A spin-1 Coulomb problem with Rashba coupling, in a Zeeman field

In effective atomic units, H = ½p² + 0.25(S_xp_y − S_yp_x) − 0.1S_z − 1/r, with spin-1 matrices S. Enclose E, the lowest level with J_z = L_z + S_z = 1, in the 2D continuum.

Bounds, including intermediate ones, are rounded outwards (lower ones down, upper ones up), and each ε up to which W ≥ 0 is proved is rounded down. Gaps and percentages come from the printed numbers.

Without the attraction, H₀ has the lowest band ½p² − √((0.25p_y)² + (0.25p_x)² + 0.1²). At its minimum the spin lies along the field, and the energy is E₀ = −0.1.

Absorbing the coupling into a matrix gauge field costs at most (0.0625 + 0.0625)/2, so the diamagnetic inequality gives E ≥ −2 − 0.0625 − 0.1 = −2.1625. Giving 0.445p² to the attraction puts its lowest level in this sector, n = 1/2, at −2/0.89. Then the band of H₀ − 0.445p² starts at −0.25²/0.22 − 0.11·0.1²/0.125 ≥ −0.293. Together, E ≥ −2.541. From above, the trial function e^(−λr) with n, m, spin = 1/2, 0, +1 has ⟨H⟩ = 0.5λ² − 2λ − 0.1, and λ = 2 gives E ≤ −2.1.

To prove E ≥ ε, show that H − ε has no negative eigenvalue. For a share t of the kinetic energy, write H − ε = [t(p² + λ²)/2 − 1/r] + W. The bracket is diagonal in the Sturmians, which are Coulomb functions with the common exponent λ and ⟨1/r⟩ = 1. Its entries are tλn − 1, with n = radial nodes + |m| + ½, so only the first few are negative. If W ≥ 0, then W ≥ WP(PWP)⁻¹PW for any projector P (Aronszajn), and with P on a few Sturmians that leaves a finite matrix. For one function φ, with w = ⟨s, Wφ⟩ on each Sturmian s, the determinant changes sign, so that one negative eigenvalue is lifted, if ⟨φ, Wφ⟩ + Σw²/(tλn − 1) < 0. Sturmians left out of a table have w = 0.

Take t = 0.9, λ = 2 and ε = −2.135. Then the band of H₀ − 0.45p² starts at −0.25²/0.2 − 0.1·0.1²/0.125 = −0.3205. That is at least ε + tλ²/2 = −0.335, so W ≥ 0. For the single Sturmian φ with n, m, spin = 1/2, 0, +1,
  Wφ = [0.1/r + 0.135 + 0.25(S_xp_y − S_yp_x) − 0.1S_z]φ.
The table has each operator's element between s and φ at λ = 1. By scaling, w is their sum with the weights 0.135/2 = 0.0675, 0.25 and −0.1/2 = −0.05, plus 0.1 for s = φ.
s (n, m, spin) | overlap | S_xp_y − S_yp_x | S_z | w | tλn − 1 | w²/(tλn − 1)
1/2, 0, +1 | 1/2 | 0 | 1/2 | 0.10875 | −0.1 | −0.11827
3/2, 0, +1 | −1/2 | 0 | −1/2 | −0.0087500 | 1.7 | 4.50e-5
3/2, 1, 0 | 0 | 1/2 | 0 | 0.12500 | 1.7 | 0.0091912
The last column and ⟨φ, Wφ⟩ = 0.10875 add up to −2.8e-4 < 0. That lifts the bracket's only negative entry, so E ≥ −2.135.

Now P takes all Sturmians with n ≤ N. The upper bound is Rayleigh–Ritz's in the same shells, with its own λ, and both are checked in interval arithmetic.
N | functions | λ | t | lower | upper | gap/binding | seconds, given λ
1/2 | 1 | 2.1 | 0.86 | −2.1338 | −2.100 | 0.017 | 0.009
3/2 | 3 | 2.1 | 0.859 | −2.130322 | −2.12990 | 2.1e-4 | 0.01
5/2 | 6 | 2.1 | 0.859 | −2.13029537 | −2.13029440 | 4.8e-7 | 0.01
The binding energy obeys 2.03029440 ≤ E₀ − E ≤ 2.03029537, and relative gaps use its lower end. The earlier lower bounds fall short of the best upper one by 1.6% (diamagnetic inequality), 20% (shared kinetic energy) and 0.23% (one-function projection).

Perturbation theory from −2 adds −0.1 at first order, and −0.03125 (|m| = 1) at second order. Its total, −2.131250, is below the best lower bound by 0.047% of the binding energy.

At N = 3/2 and λ = 2.1, a small t leaves more Sturmians with tλn < 1, and a large t makes W ≥ 0 fail sooner:
t | 1/(tλ) | W ≥ 0 is proved up to ε = | lower
0.09 | 5.29 | −0.299 | none found
0.2 | 2.38 | −0.541 | −2.166
0.5 | 0.952 | −1.205 | −2.13090
0.859 | 0.554 | −2.128 | −2.130322
0.92 | 0.518 | −2.426 | −2.426

The best Ritz function's moments (uncertified), with the first trial's in brackets, are ⟨1/r⟩ ≈ 4.00 (4.00), ⟨r⟩ ≈ 0.500 (0.500), ⟨S_xp_y − S_yp_x⟩ ≈ −0.244 (0) and ⟨S_z⟩ ≈ 0.989 (1.00). The weights of abs(m) = 0 and 1 are 0.9892 and 0.0107, with the rest at higher abs(m).

Varying the Zeeman field:
Zeeman field | E₀ | binding at least | at most
0 | −0.03125 | 2.0001 | 2.0002
0.05 | −0.05125 | 2.0296 | 2.0297
0.1 | −0.1 | 2.0302 | 2.0303
0.2 | −0.2 | 2.0292 | 2.0293
0.4 | −0.4 | 2.0273 | 2.0274
So the binding energy isn't monotonic in it.

The sector's lowest level of H + gS_z is concave in g, and its slope is the mean ⟨S_z⟩. So the chords between lower bounds at ±g and E ≤ −2.13029440 enclose that mean.
g | lower at g | lower at −g | mean ≥ | ≤
0.03 | −2.10062555 | −2.15997344 | 0.98896 | 0.98931
0.003 | −2.12732804 | −2.13326281 | 0.98878 | 0.98947
0.0003 | −2.12999866 | −2.13059214 | 0.9858 | 0.9925